Three particles on a line with contact forces, of masses 2, 1 and 2

In the 1D continuum (ħ = 1), three particles with masses 2, 1 and 2 have
H = p₁²/4 + p₂²/2 + p₃²/4 − δ(x₁₂) − 6δ(x₁₃) − 4δ(x₂₃).
E is the bottom of the spectrum at zero total momentum, with no exchange symmetry imposed. Here xᵢⱼ = xᵢ − xⱼ.

Final and intermediate bounds are rounded outwards (lower ones down, upper ones up). Percentage gaps come from the printed bounds.

1. Pairs. If the momentum k is conjugate to a separation x, the lowest level of ak² − gδ(x) is −g²/(4a). A sum of such terms is at least the sum of their minima, and repulsions can be dropped. If each particle splits its kinetic energy equally among its pairs, they get a = 3/8, 1/4, 3/8, and E ≥ −(1/(3/8) + 36/(1/4) + 16/(3/8))/4 = −142/3 ≥ −47.34.

2. Better shares. Each of these momenta is conjugate to its pair's separation, and is squared using p₁ + p₂ + p₃ = 0:
k₁₂ = p₁/5 − 0.8p₂, k₁₂² = p₁²/5 + 0.8p₂² − 0.16p₃²
k₁₃ = 0.6p₁ − 0.4p₃, k₁₃² = 0.6p₁² − 0.24p₂² + 0.4p₃²
k₂₃ = 0.86p₂ − 0.14p₃, k₂₃² = −0.1204p₁² + 0.86p₂² + 0.14p₃²
The kinetic energy is at least 0.149k₁₂² + 0.482k₁₃² + 0.577k₂₃², term by term:
p₁²: 0.2·0.149 + 0.6·0.482 − 0.1204·0.577 ≤ 1/4
p₂²: 0.8·0.149 − 0.24·0.482 + 0.86·0.577 ≤ 1/2
p₃²: −0.16·0.149 + 0.4·0.482 + 0.14·0.577 ≤ 1/4
So E ≥ −(1/0.149 + 36/0.482 + 16/0.577)/4 ≥ −27.29.

3. Local energy. The kinks of ψ = exp(−(2/3)(|x₁₂| + 9|x₁₃| + 4|x₂₃|)) cancel every δ. With the particles in a given order, ψ decays along each gap at a rate that sums the coefficients across it. Let Q = Σ (change of rate at a particle)²/(its mass). With rates in units of 2/3, Hψ/ψ = −(2/9)Q. Up to symmetry the orders are
123: rates 10, 13; Q = 10²/2 + 3² + 13²/2 = 287/2
132: rates 10, 5; Q = 10²/2 + 5²/2 + 5² = 175/2
213: rates 5, 13; Q = 5² + 8²/2 + 13²/2 = 283/2
By Barta's inequality the worst order, 123, gives E ≥ −(2/9)·(287/2) = −287/9 ≥ −31.89.

4. The same ψ as a trial state. An order's weight is its relative multiplicity (1 unless marked) over the product of its rates:
Σ weights = 1/130 + 1/50 + 1/65 = 14/325 ≤ 0.043077,
Σ weights·Q = (287/2)/130 + (175/2)/50 + (283/2)/65 = 327/65 ≥ 5.0307,
so E ≤ −(2/9)·5.0307/0.043077 ≤ −25.95.

Result: −27.29 ≤ E ≤ −25.95. Relative to the trial state's total binding, 25.95, the gaps are 82.4% (equal shares), 5.2% (tuned shares) and 22.9% (local energy). Orders equivalent to 123 hold 17.9% of ψ², and those equivalent to 132, with the largest weight, hold 46.4%.

The same argument bounds each pair of fragments. Their largest Q add up to one of these values, each shown for one split:
23 and 1: 4² + 4²/2 = 24
13 and 2: 9²/2 + 9²/2 = 81
12 and 3: 1²/2 + 1² = 3/2
So the break-up threshold is at least −(2/9)·81 = −18, and the cluster is bound by at least 7.95.

Second case. Three particles with masses 2, 2 and 1 have
H = p₁²/4 + p₂²/4 + p₃²/2 − δ(x₁₂) − 3δ(x₁₃) − δ(x₂₃).

1. Pairs. If each particle splits its kinetic energy equally among its pairs, they get a = 1/4, 3/8, 3/8, and E ≥ −(1/(1/4) + 9/(3/8) + 1/(3/8))/4 = −23/3 ≥ −7.667.

2. Better shares. Each of these momenta is conjugate to its pair's separation, and is squared using p₁ + p₂ + p₃ = 0:
k₁₂ = p₁/4 − 3p₂/4, k₁₂² = p₁²/4 + 3p₂²/4 − 3p₃²/16
k₁₃ = 3p₁/8 − 5p₃/8, k₁₃² = 3p₁²/8 − 15p₂²/64 + 5p₃²/8
k₂₃ = 0.6p₂ − 0.4p₃, k₂₃² = −0.24p₁² + 0.6p₂² + 0.4p₃²
The kinetic energy is at least 0.288k₁₂² + 0.68k₁₃² + 0.322k₂₃², term by term:
p₁²: (1/4)·0.288 + (3/8)·0.68 − 0.24·0.322 ≤ 1/4
p₂²: (3/4)·0.288 − (15/64)·0.68 + 0.6·0.322 ≤ 1/4
p₃²: −(3/16)·0.288 + (5/8)·0.68 + 0.4·0.322 ≤ 1/2
So E ≥ −(1/0.288 + 9/0.68 + 1/0.322)/4 ≥ −4.954.

3. Local energy. The kinks of ψ = exp(−(1/3)(3|x₁₂| + 6|x₁₃| + 2|x₂₃|)) cancel every δ. With rates in units of 1/3, Hψ/ψ = −(1/18)Q. Up to symmetry the orders are
123: rates 9, 8; Q = 9²/2 + 1²/2 + 8² = 105
132: rates 9, 5; Q = 9²/2 + 4² + 5²/2 = 69
213: rates 5, 8; Q = 5²/2 + 3²/2 + 8² = 81
By Barta's inequality the worst order, 123, gives E ≥ −(1/18)·105 = −35/6 ≥ −5.834.

4. The same ψ as a trial state.
Σ weights = 1/72 + 1/45 + 1/40 = 11/180 ≤ 0.061112,
Σ weights·Q = 105/72 + 69/45 + 81/40 = 301/60 ≥ 5.0166,
so E ≤ −(1/18)·5.0166/0.061112 ≤ −4.560.

Result: −4.954 ≤ E ≤ −4.560. Relative to the trial state's total binding, 4.560, the gaps are 68.1% (equal shares), 8.6% (tuned shares) and 27.9% (local energy). Orders equivalent to 123 hold 22.7% of ψ², and those equivalent to 213, with the largest weight, hold 40.9%.

The same argument bounds each pair of fragments. Their largest Q add up to one of these values, each shown for one split:
23 and 1: 2²/2 + 2² = 6
13 and 2: 6²/2 + 6² = 54
12 and 3: 3²/2 + 3²/2 = 9
So the break-up threshold is at least −(1/18)·54 = −3, and the cluster is bound by at least 1.56.

Third case. Three particles with masses 1, 2 and 2 have
H = p₁²/2 + p₂²/4 + p₃²/4 − 2δ(x₁₂) − δ(x₁₃) − 4δ(x₂₃).

1. Pairs. If each particle splits its kinetic energy equally among its pairs, they get a = 3/8, 3/8, 1/4, and E ≥ −(4/(3/8) + 1/(3/8) + 16/(1/4))/4 = −58/3 ≥ −19.34.

2. Better shares. Each of these momenta is conjugate to its pair's separation, and is squared using p₁ + p₂ + p₃ = 0:
k₁₂ = 0.9p₁ − p₂/10, k₁₂² = 0.9p₁² + p₂²/10 − 0.09p₃²
k₁₃ = 5p₁/6 − p₃/6, k₁₃² = 5p₁²/6 − 5p₂²/36 + p₃²/6
k₂₃ = 0.48p₂ − 0.52p₃, k₂₃² = −0.2496p₁² + 0.48p₂² + 0.52p₃²
The kinetic energy is at least 0.475k₁₂² + 0.233k₁₃² + 0.488k₂₃², term by term:
p₁²: 0.9·0.475 + (5/6)·0.233 − 0.2496·0.488 ≤ 1/2
p₂²: 0.1·0.475 − (5/36)·0.233 + 0.48·0.488 ≤ 1/4
p₃²: −0.09·0.475 + (1/6)·0.233 + 0.52·0.488 ≤ 1/4
So E ≥ −(4/0.475 + 1/0.233 + 16/0.488)/4 ≥ −11.38.

3. Local energy. The kinks of ψ = exp(−(2/3)(2|x₁₂| + |x₁₃| + 6|x₂₃|)) cancel every δ. With rates in units of 2/3, Hψ/ψ = −(2/9)Q. Up to symmetry the orders are
123: rates 3, 7; Q = 3² + 4²/2 + 7²/2 = 83/2
132: rates 3, 8; Q = 3² + 5²/2 + 8²/2 = 107/2
213: rates 8, 7; Q = 8²/2 + 1² + 7²/2 = 115/2
By Barta's inequality the worst order, 213, gives E ≥ −(2/9)·(115/2) = −115/9 ≥ −12.78.

4. The same ψ as a trial state.
Σ weights = 1/21 + 1/24 + 1/56 = 3/28 ≤ 0.10715,
Σ weights·Q = (83/2)/21 + (107/2)/24 + (115/2)/56 = 293/56 ≥ 5.2321,
so E ≤ −(2/9)·5.2321/0.10715 ≤ −10.85.

Result: −11.38 ≤ E ≤ −10.85. Relative to the trial state's total binding, 10.85, the gaps are 78.2% (equal shares), 4.9% (tuned shares) and 17.8% (local energy). Orders equivalent to 213 hold 16.7% of ψ², and those equivalent to 123, with the largest weight, hold 44.4%.

The same argument bounds each pair of fragments. Their largest Q add up to one of these values, each shown for one split:
23 and 1: 6²/2 + 6²/2 = 36
13 and 2: 1² + 1²/2 = 3/2
12 and 3: 2² + 2²/2 = 6
So the break-up threshold is at least −(2/9)·36 = −8, and the cluster is bound by at least 2.85.